The order of the low levels of LiHeH⁴⁺ (isosceles triangle with apex angle 150°, R = 1.25 bohr)

Two electrons move in the continuum around fixed nuclei: Li and H are each a distance R from He, at an angle of 150°, where R = 1.25. In atomic units Ĥ = h₁ + h₂ + 1/r₁₂, with h = −∇²/2 − 3/r_Li − 2/r_He − 1/r_H. Energies omit the nuclear repulsion, 2/1.25 + 6/1.25 + 3/2.415 ≈ 7.642. The point group is Cs, with Li at (0.81, 0, 0), He at (−0.43, −0.16, 0) and H at (−1.58, 0.32, 0). Levels are numbered 1¹A′, 2¹A′, … in each sector. How much of their order can be proved?

Bounds are rounded outwards (lower ones down, upper ones up). Gaps come from the printed numbers.

The states of h below −1.44 are counted by the eigenvalues above 1 of its Birman–Schwinger kernel. Expanding that in 1518 Sturmians, with a bound on the rest, shows that eigenvalue number 14 is at most 0.972, so there are only 13: 9×a′ + 4×a″. Gaussian orbitals |i⟩ approximate those, and 5×a′ + 2×a″ more allow for correlation. Bounds on their residuals prove h ≥ Σ eᵢ|i⟩⟨i| − 1.44(1 − P), where P projects on all 20. These are the main ones used below, with their radius about the centre of charge, their mean inverse distance from each kind of centre (which shows where they sit) and their e:

orbital | √⟨r²⟩ | ⟨1/r_Li⟩ | ⟨1/r_He⟩ | ⟨1/r_H⟩ | e
1a′ | 0.915 | 2.82 | 0.96 | 0.45 | −6.623
2a′ | 0.930 | 1.08 | 2.07 | 0.80 | −4.788
3a′ | 1.47 | 0.79 | 0.84 | 0.69 | −2.945
1a″ | 1.43 | 0.85 | 0.80 | 0.49 | −2.890
4a′ | 1.8 | 0.67 | 0.83 | 1.06 | −2.657
5a′ | 2.0 | 0.85 | 0.57 | 0.46 | −2.353

Without repulsion a configuration has its bare energy, the sum of its e. A state with an electron outside P is only known to lie above −6.623 − 1.44 = −8.063, a ceiling on every bound from these orbitals. Bazley's projection restores part of the repulsion: by Cauchy–Schwarz, 1/r₁₂ is at least the operator that is (Q r₁₂ Q)⁻¹ on a set Q of configurations and 0 elsewhere, so that replacement lowers every level. Here Q holds all 400 products, and the true Ĥ in the same space gives upper bounds (14 s). Each gap is relative to the level's distance below the one-electron ion at −6.621.

level | leading configuration (uncertified) | its bare energy | lower | upper | gap
1¹A′ | (1a′)² 92% | −6.623 − 6.623 = −13.246 | −11.810 | −11.690 | 2.4%
1³A′ | 1a′ 2a′ 99% | −6.623 − 4.788 = −11.411 | −10.674 | −10.653 | 0.52%
2¹A′ | 1a′ 2a′ 89% | −6.623 − 4.788 = −11.411 | −10.382 | −10.263 | 3.3%
2³A′ | 1a′ 3a′ 86% | −6.623 − 2.945 = −9.568 | −8.931 | −8.911 | 0.87%
3¹A′ | 1a′ 3a′ 81% | −6.623 − 2.945 = −9.568 | −8.879 | −8.838 | 1.8%
1³A″ | 1a′ 1a″ 96% | −6.623 − 2.890 = −9.513 | −8.810 | −8.788 | 1.0%
1¹A″ | 1a′ 1a″ 92% | −6.623 − 2.890 = −9.513 | −8.743 | −8.703 | 1.9%
3³A′ | 1a′ 4a′ 85% | −6.623 − 2.657 = −9.280 | −8.698 | −8.669 | 1.4%
4¹A′ | 1a′ 4a′ 80% | −6.623 − 2.657 = −9.280 | −8.636 | −8.578 | 3.0%
5¹A′ | (2a′)² 81% | −4.788 − 4.788 = −9.576 | −8.493 | −8.392 | 5.7%
4³A′ | 1a′ 5a′ 99% | −6.623 − 2.353 = −8.976 | −8.390 | −8.354 | 2.1%

The same calculation puts every other level at −8.324 or above, so exactly 6·1 + 5·3 = 21 states lie lower, counting each level's spin and spatial degeneracy. The proved order is 1¹A′ < 1³A′ < 2¹A′ < 2³A′ < 3¹A′ < 1³A″ < 1¹A″ < 3³A′ < 4¹A′ < 5¹A′ < 4³A′. Repulsion puts 4¹A′ below 5¹A′, although 1a′ 4a′ starts 0.296 above (2a′)².

Separate Temple–Lehmann bounds with correlated Gaussians narrow 1¹A′ to [−11.7000947, −11.7000262], 1³A′ to [−10.6554311, −10.6553645], 2¹A′ to [−10.27751, −10.27713] and 1³A″ to [−8.793001, −8.792357].

Where one configuration makes up at least half of both a triplet and a singlet of the same symmetry, the best of these enclosures test Hund's rule. The means are those of the pure configuration in each spin:

configuration | levels | ⟨r₁₂⟩ | ⟨1/r₁₂⟩ | singlet − triplet | lower level
1a′ 2a′ | 1³A′, 2¹A′ | 1.47, 1.22 | 0.772, 1.16 | [0.3778545, 0.3783011] | triplet
1a′ 3a′ | 2³A′, 3¹A′ | 1.66, 1.56 | 0.718, 0.843 | [0.032, 0.093] | triplet
1a′ 1a″ | 1³A″, 1¹A″ | 1.54, 1.43 | 0.763, 0.906 | [0.049357, 0.090001] | triplet
1a′ 4a′ | 3³A′, 4¹A′ | 2.06, 2.00 | 0.607, 0.715 | [0.033, 0.120] | triplet